The lowest S level of three bosons on a centre of charge 10, by projecting the repulsion

Three identical spinless bosons of unit mass and charge −1 move around a fixed charge Z = 10. In the continuum and in atomic units, H = Σᵢ(pᵢ²/2 − 10/rᵢ) + Σᵢ<ⱼ 1/rᵢⱼ. The sector S has L = 0 and even parity, with multiplets at E₁ ≤ E₂ ≤ …. Enclose E₁.

Bounds and ranges are rounded outwards (lower ends down, upper ends up), with the blocks' levels rounded down. The shares kept and each step's gap come from the printed numbers.

Without repulsion the orbitals lie at −50/n², and S begins with 1s³ at −150; 1s²2s at −112.5. So E₁ ≥ −150. As Z → ∞ the lowest level becomes 1s³. The hydrogenic Slater integrals of 1s³, in units of Z, are F⁰ = 5/8 for 1s².

For a projector P on pair functions, Cauchy–Schwarz gives 1/r₁₂ ≥ P(P r₁₂ P)⁻¹P (Bazley). With a single function this replaces ⟨1/r₁₂⟩ by 1/⟨r₁₂⟩. At Z = 10 the three pairs of 1s³ S are:
pair | number | ⟨1/r₁₂⟩ | ⟨r₁₂⟩ | share kept
1s² S | 3 | F⁰ = 6.250 | 0.2188 | 73%
Summed over pairs, that keeps 13.7 of a repulsion of 18.8.

Let P cover all pairs from 1s, so that a boson outside this set feels no repulsion. Lower all omitted orbitals of each l to the first of them, written for instance ≥2s (Fox). This comparison Hamiltonian splits into blocks. The inner block, with all three in the set, has one state, at −136.286. The others have infinitely degenerate levels. Here are the lowest few, one for each symmetry of the core, which is named by its largest component:
1s² S + ≥2s: −95.429 − 50/4 ≥ −107.929
1s + ≥2s, ≥2s: −50.000 − 50/4 − 50/4 ≥ −75.000
No such block undercuts −136.286, so E₁ ≥ −136.286.

Next we add hydrogenic shells or compact orbitals r^(l+j) exp(−20r), j = 0, 1, …, whose one-boson levels are also replaced by lower bounds. Compact (1,1) means one s and one p in all. At each step E₁ lies above the lesser of the two block columns, and below full CI in the same orbitals, all verified in interval arithmetic. Gaps are relative to 17.949, the best CI energy's rise above −150, and times leave out the integrals and the other moves.
step | added | states | inner block's lowest level | lowest other block | CI | gap | seconds | other moves tried, and their gaps
1 | 1s | 1 | −136.286 | S + ≥2s at −107.929 | −131.249 | 28% | 0.04 | –
2 | compact (1,1) | 6 | −133.567 | S + ≥2s at −106.884 | −131.555 | 11% | 0.01 | 2s: 24%
3 | compact (2,2,1) | 26 | −132.718 | S + ≥2s at −106.622 | −131.898 | 4.6% | 0.02 | 2s: 8.9%
4 | compact (3,3,2,1) | 84 | −132.460 | S + ≥2s at −106.548 | −132.012 | 2.5% | 0.03 | 2s: 3.8%; 2p: 4.5%
5 | compact (5,4,3,2) | 243 | −132.357 | S + ≥2s at −106.515 | −132.047 | 1.7% | 0.09 | 2s: 2.3%; 2p: 2.5%
6 | compact (7,6,5,4,3) | 1033 | −132.262 | S + ≥2s at −106.482 | −132.051 | 1.2% | 0.1 | 2s: 1.7%; 2p: 1.7%
7 | 2p | 1156 | −132.261 | S + ≥2s at −106.482 | −132.051 | 1.2% | 0.2 | 2s: 1.2%
Thus −132.261 ≤ E₁ ≤ −132.051, from step 7.

These diagnostics are uncertified, and use unrounded values. The last CI state's repulsion of 17.1 comes mainly from the pair symmetries below. The fourth column is the share that the projection misses in each step's own CI state. The last is how far the lowest inner level, whichever state that then is, falls if this symmetry's repulsion is dropped.
symmetry | pairs | repulsion | missed at steps 1–7 | fall
S | 3.00 | 17.1 | 27%, 6.6%, 3.1%, 2.2%, 1.8%, 1.2%, 1.2% | 17.7
In all 0.21 is missed, 99.93% of it in S pairs, against a last gap of 0.210. Traces aside, the CI state (in brackets, the inner block's) has 2.999 (2.999) s bosons, and in unscreened orbitals it includes 98.5% (98.6%) 1s³.

The S continuum starts at the lowest S level of two bosons, which a separate calculation puts in [−93.91, −93.90]. So E₁ is bound by 38.14 to 38.37. With the inner block's next level in place of its lowest, the lower bound on E₂ first clears −132.051 at step 1, with −107.929, and reaches −106.482 at step 6, which proves E₂ − E₁ ≥ 25.569.

Beyond first order, Δ = E₁ + (3/2)Z² − 1.87500Z lies in [−1.011, −0.801]. Projection and CI at other charges give:
Z = 6 (1s–2s + 25 compact): E₁ in [−43.657, −43.549], Δ in [−0.907, −0.799]
Z = 18 (1s, 2p + 25 compact): E₁ in [−453.470, −453.052], Δ in [−1.220, −0.802]